Anticommutation bounds for Ising bonds with mixed axes in a field on a 14-site fragment of the honeycomb lattice

With Pauli matrices X, Y, Z on 14 sites, H is the sum of
XᵢXⱼ on i–j = 1–3, 2–3, 3–4, 5–7, 7–10
ZᵢZⱼ on i–j = 4–5, 4–6, 6–9, 7–8, 8–11, 9–10, 9–12, 10–13, 11–14, 13–14
−2Zᵢ on every site
Bound its lowest eigenvalue E₀.

Bounds, including those on the stars' eigenvalues, are rounded outwards (lower ones down, upper ones up). Percentages come from the printed bounds.

The 29 terms alone give E₀ ≥ −15×1 − 14×2 = −43. If strings P anticommute in pairs, (Σ cP)² = Σ c². Split H into such groups, and add up their minima:
  X₁X₃ − 2Z₁ ≥ −√5
  X₂X₃ − 2Z₂ ≥ −√5
  X₃X₄ − 2Z₃ ≥ −√5
  X₅X₇ − 2Z₅ ≥ −√5
  X₇X₁₀ − 2Z₁₀ ≥ −√5
  the 19 terms left, one by one, ≥ −28
So E₀ ≥ −5×√5 − 10×1 − 9×2 ≥ −39.181.

Halving some terms between two groups does better:
  0.5X₁X₃ − 2Z₁ ≥ −√4.25
  0.5X₁X₃ − 2Z₃ ≥ −√4.25
  X₂X₃ − 2Z₂ ≥ −√5
  0.5X₃X₄ + Z₄Z₆ ≥ −√1.25
  0.5X₃X₄ − 2Z₄ ≥ −√4.25
  0.5X₅X₇ − 2Z₅ ≥ −√4.25
  0.5X₅X₇ − 2Z₇ ≥ −√4.25
  0.5X₇X₁₀ + Z₇Z₈ ≥ −√1.25
  0.5X₇X₁₀ − 2Z₁₀ ≥ −√4.25
  the 15 terms left, one by one, ≥ −22
So E₀ ≥ −6×√4.25 − √5 − 2×√1.25 − 8×1 − 7×2 ≥ −38.842.

Or split H into stars, each with the field on a site and half of each of its bonds. Their lowest eigenvalues are at least −2.062 for {1,2}, −2.501 for {3}, −3.042 for {4,10}, −2.55 for {5}, −3 for {6,8,11,13,14}, −2.693 for {7}, −3.5 for {9} and −2.5 for {12}, so E₀ ≥ −38.952.

From above, take a stabilizer state with Z₁ = Z₂ = Z₃ = Z₅ = Z₆ = Z₇ = Z₁₀ = Z₁₁ = Z₁₂ = Z₁₃ = Z₁₄ = +1 and Z₄Z₅ = Z₆Z₉ = Z₇Z₈ = −1. Then Z₄Z₆ = Z₄Z₅·Z₅·Z₆ = −1, Z₈Z₁₁ = Z₇Z₈·Z₇·Z₁₁ = −1, Z₉Z₁₀ = Z₆Z₉·Z₆·Z₁₀ = −1, Z₉Z₁₂ = Z₆Z₉·Z₆·Z₁₂ = −1, Z₁₀Z₁₃ = Z₁₀·Z₁₃ = +1 (frustrated), Z₁₁Z₁₄ = Z₁₁·Z₁₄ = +1 (frustrated), Z₁₃Z₁₄ = Z₁₃·Z₁₄ = +1 (frustrated), Z₄ = Z₄Z₅·Z₅ = −1 (frustrated), Z₈ = Z₇Z₈·Z₇ = −1 (frustrated) and Z₉ = Z₆Z₉·Z₆ = −1 (frustrated). The other 5 terms average 0, as each anticommutes with one of these (X₁X₃ with Z₁, X₂X₃ with Z₂, X₃X₄ with Z₃, X₅X₇ with Z₅, X₇X₁₀ with Z₇). So E₀ ≤ −11×2 − 7×1 + 3×1 + 3×2 = −20.

A Lanczos vector on 16,384 states certifies E₀ ≤ −20.92096. Relative to that upper bound, the groups are 86% off, the stars 86% and the stabilizer state 4.4%. A moment bound minimizes ⟨H⟩ requiring only ⟨O†O⟩ ≥ 0, for O in the span of 1 and:
  the 42 single Paulis (106 moments after symmetry): E₀ ≥ −24.805, 19% off
  the 29 terms, knowing only which anticommute (Lovász): E₀ ≥ −38.668, 85% off
  the terms, with their true products (316 moments): E₀ ≥ −21.180, 1.2% off
  + all strings on a site or bond (564 moments, 0.3 s): E₀ ≥ −20.92180, 0.0040% off
  + products of touching terms (954 moments, 0.7 s): E₀ ≥ −20.92100, <0.001% off

Uncertified means of each type of term:
term | Lovász | last relaxation | a ground state
XX | −0.262 | −0.367 | −0.367
ZZ | −0.987 | 0.059 | 0.082
Z | 0.982 | 0.702 | 0.711